Three spin-½ fermions in a harmonic trap with a barrier, in one dimension

Three spin-½ fermions (ħ = m = 1) move in the continuum on the whole line, in the potential v(x) = 0.125x² + 5 exp(−x²). They have the Rydberg-dressed repulsion w(r) = 0.5/[1 + (r/2)⁶]. E is the lowest doublet, and E′ the lowest quartet.

Bounds, including those on orbital energies, are rounded outwards (lower ones down, upper ones up). Gaps come from the printed numbers.

Cutting the line at ±8 with Neumann conditions can only lower E, and v ≥ 8.000 outside. With one, two or three particles out there, their repulsion dropped and the rest bounded as below, the energy is at least 2.425 + 8.000 = 10.425, 1.205 + 2 × 8.000 = 17.205 or 3 × 8.000 = 24.000. So a lower bound for |x| < 8 holds on the whole line, up to 10.425.

Inside the cuts, orbitals 1 to 5 have energies of at least 1.205, 1.209, 2.270, 2.286, 3.245. Dropping w gives E ≥ 2 × 1.205 + 1.209 = 3.619.

A preliminary trial state gives E ≤ 4.11. Bazley's inequality w ≥ P[P(w + c)⁻¹P]⁻¹P − c holds for any projection P and shift c > 0. If P keeps the orbital products with energy under the cutoff 4.11 + 3c, all others stay at or above 4.11, and a finite matrix gives the bound. Projected singly, the pairs in the orbitals (1,1,2), even or odd under exchange, would trade means for harmonic means:
pair | number | ⟨w⟩ | 1/⟨1/(w + 0.15)⟩ − 0.15
(1,1) even | 1 | 0.240 | 0.101
(1,2) odd | 1.5 | 0.2405 − 0.2303 ≈ 0.0102 | 0.0084
(1,2) even | 0.5 | 0.2405 + 0.2303 ≈ 0.4708 | 0.4533
First order is about 3.619 + 0.240 + 1.5 × 0.0102 + 0.5 × 0.4708 ≈ 4.110. The cutoff 4.56 keeps two doublets and gives 4.091. The best trial state's main configurations in the first eight orbitals have these uncertified weights.
orbitals | energy | in that matrix's lowest state | in the best trial state
(1,1,2) | 2 × 1.205 + 1.209 = 3.619 | 1.0000 | 0.9976
(1,2,3) | 1.205 + 1.209 + 2.270 = 4.684 | left out | 0.0008
(1,2,5) | 1.205 + 1.209 + 3.245 = 5.659 | left out | 0.0004
(1,1,4) | 2 × 1.205 + 2.286 = 4.696 | left out | 0.0003
(1,3,4) | 1.205 + 2.270 + 2.286 = 5.761 | left out | 0.0003
all others | – | under 0.0005 | 0.0006

Rayleigh–Ritz with walls at ±8 gives upper bounds, and gaps are relative to w's effect, 0.490.
c | cutoff | Neumann states | lower | upper | gap | time
0.15 | 4.56 | 2 | 4.091 | 4.113 | 4.5% | 20 ms
0.5 | 5.61 | 10 | 4.1026 | 4.1115 | 1.8% | 30 ms
1 | 7.11 | 52 | 4.10835 | 4.10919 | 0.17% | 30 ms
2 | 10.11 | 226 | 4.10886 | 4.10907 | 0.043% | 60 ms
3 | 13.11 | 616 | 4.108990 | 4.109021 | 0.0063% | 0.20 s
So 4.108990 ≤ E ≤ 4.109021. The trial state has ⟨Σw⟩ ≈ 0.484 and largest natural occupations 1.998, 1.000, 0.001, 0.001.

The same method encloses the other state.
state | bound without w (inside the cuts) | main orbitals and weight | lower | upper | minus E
lowest quartet | 4.684 | (1,2,3), 99% | 5.0488579 | 5.0488658 | [0.9398369, 0.9398758]

Other repulsions give:
w | E | E′ − E
0.05/[1 + (r/2)⁶] | [3.67040, 3.67041] | [1.05311, 1.05313]
0.125/[1 + (r/2)⁶] | [3.74391, 3.74393] | [1.03535, 1.03540]
0.25/[1 + (r/2)⁶] | [3.86608, 3.86610] | [1.00479, 1.00486]
0.75/[1 + (r/2)⁶] | [4.34970, 4.34976] | [0.86916, 0.86949]